Casimir inequalities for a spin-(1, ½) Heisenberg strip with two sites, one square and four pentagons per cell

Each cell n ∈ ℤ has spins aₙ and bₙ of lengths 1 and ½ (ħ = 1), and

H = Σₙ [2 aₙ·aₙ₊₁ − aₙ·bₙ₊₁ − bₙ·aₙ₊₂ − bₙ·bₙ₊₂].

Bound the ground-state energy per cell, e, in exact rationals by adding angular momenta.

Bounds and percentage ranges are rounded outwards (lower ends down, upper ends up), but a fraction's decimal after ≈ is rounded to the nearest. The gap and percentages come from the printed bounds.

Averaged over n, let x = ⟨aₙ·aₙ₊₁⟩, y = ⟨aₙ·bₙ₊₁ + bₙ·aₙ₊₂⟩/2 and z = ⟨bₙ·bₙ₊₂⟩, so that e = 2x − 2y − z. A block here is two groups of spins, with one coupling inside each and one between them. The pairs in a group of total length A add up to [A(A + 1) − Σs(s + 1)]/2, and groups of lengths A ≥ B have a scalar product in [−B(A + 1), AB]. A block's lowest level, averaged over its images under the lattice's symmetries, is a linear inequality on the means, and a linear program combines these.

Single bonds give x ≥ −2, y ≤ 1/2 and z ≤ 1/4, so e ≥ −4 − 1 − 1/4 = −21/4 = −5.25.

Blocks of three spins:
- a₂·(a₁ + a₃) ≥ −1×(2 + 1), so x ≥ −3/2 (the last optimum had −2).
Then e = 2x − 2y − z ≥ −3 − 1 − 1/4 = −17/4 = −4.25. An optimal point is x = −3/2, y = 1/2, z = 1/4. Such blocks of four, five or six gain nothing in x, y and z alone.

Bring in the uncoupled p = ⟨aₙ·bₙ + bₙ·aₙ₊₁⟩/2, which must cancel in the end:
- With a₁ + a₂ of length 0, 1 or 2, −2 b₂·(a₁ + a₂) + a₁·a₂ is at least 0 − 2 = −2, −1 − 1 = −2 or −2 + 1 = −1, so x − 2y − 2p ≥ −2.
- With b₁ + a₂ of length ½ or 3/2, −3 b₃·(b₁ + a₂) + b₁·a₂ is at least −3/4 − 1 = −7/4 or −9/4 + 1/2 = −7/4, so −3y − 3z + p ≥ −7/4.
Then e = (11/6)x + (1/6)(x − 2y − 2p) − (2/3)y + (1/3)(−3y − 3z + p) ≥ −11/4 − 1/3 − 1/3 − 7/12 = −4. An optimal point is x = −3/2, y = 1/2, z = 0, p = −1/4.

Bring in the uncoupled q = ⟨aₙ·aₙ₊₂⟩, which must cancel in the end:
- With a₁ + a₃ of length 0, 1 or 2, 2 a₂·(a₁ + a₃) + a₁·a₃ is at least 0 − 2 = −2, −4 − 1 = −5 or −6 + 1 = −5, so 4x + q ≥ −5.
- With a₁ + b₁ of length ½ or 3/2, −3 a₃·(a₁ + b₁) + 2 a₁·b₁ is at least −3/2 − 2 = −7/2 or −9/2 + 1 = −7/2, so −3y + 2p − 3q ≥ −7/2.
Then e = (10/33)(x − 2y − 2p) + (14/33)(4x + q) + (32/99)(−3y − 3z + p) + (14/99)(−3y + 2p − 3q) − (1/33)z ≥ −20/33 − 70/33 − 56/99 − 49/99 − 1/132 = −167/44 ≈ −3.7955. An optimal point is x = −16/11, y = 7/22, z = 1/4, p = −1/22, q = 9/11.

All two-group blocks of up to six among nine consecutive spins (ordered a₁, b₁, a₂, …), with 12 unknowns, give e ≥ −3.7521 from 11 inequalities, a separate certificate that is not printed. The uncoupled p and q were picked with hindsight, by trying subsets of the means in this program's certificate.

From above, take products of blocks in which two groups at full length are coupled to their least total spin. The projection theorem gives the moments, and a bond between blocks has their product. Periods of 1, 2, 3 and 4 cells were searched.
- Single spins, repeated every two cells: point a₁, b₁, b₂ up and a₂ down. Then x = −1, y = (2×1/2 − 2×1/2)/4 = 0 and z = 1/4, so e ≤ −9/4 = −2.25.
- Pairs: nothing lower was found.
- Up to four spins, repeated every four cells: couple a₃ + b₄ + a₅ (spin 5/2) with a₄ to total spin 3/2, pointing up, so that, for example, ⟨a₄·b₄⟩ = −7/10, ⟨a₃·a₄⟩ = −7/5, ⟨bᶻ₄⟩ = 21/50, ⟨aᶻ₃⟩ = 21/25 and ⟨aᶻ₄⟩ = −3/5; point b₁, b₂, b₃ up and a₂ down. Then x = (−2×21/25 − 2×7/5)/4 = −28/25, y = (3×21/50 − 1/2 + 1/2 − 2×3/10 − 21/50)/8 = 3/100 and z = (2×1/4 + 2×21/100)/4 = 23/100, so e ≤ −253/100 = −2.53.

Numerically, locally translation-invariant density matrices on 9 spins certify e ≥ −3.375 (2 s for the best cluster tried), and a matrix-product state of bond dimension 32 certifies e ≤ −3.198 (1 s). The gap between the rational bounds −3.7521 (from all two-group blocks) and −253/100 is 1.22, about 38% of |e| ≈ 3.198. By the numerical bounds, the rational lower bound's own error is 30 to 46% of that gap.

The matrix-product state has x = −1.333, y = 0.153, z = 0.226, p = −0.034 and q = 0.672 (uncertified). Its excess over −167/44, which includes its own error, is the sum of each inequality's slack times its multiplier:

inequality | slack | multiplier | product
x − 2y − 2p ≥ −2 | 0.429 | 10/33 | 0.130
4x + q ≥ −5 | 0.340 | 14/33 | 0.144
−3y − 3z + p ≥ −7/4 | 0.579 | 32/99 | 0.187
−3y + 2p − 3q ≥ −7/2 | 0.957 | 14/99 | 0.135
z ≤ 1/4 | 0.024 | 1/33 | 0.001

These products, from the rounded means, add up to 0.597.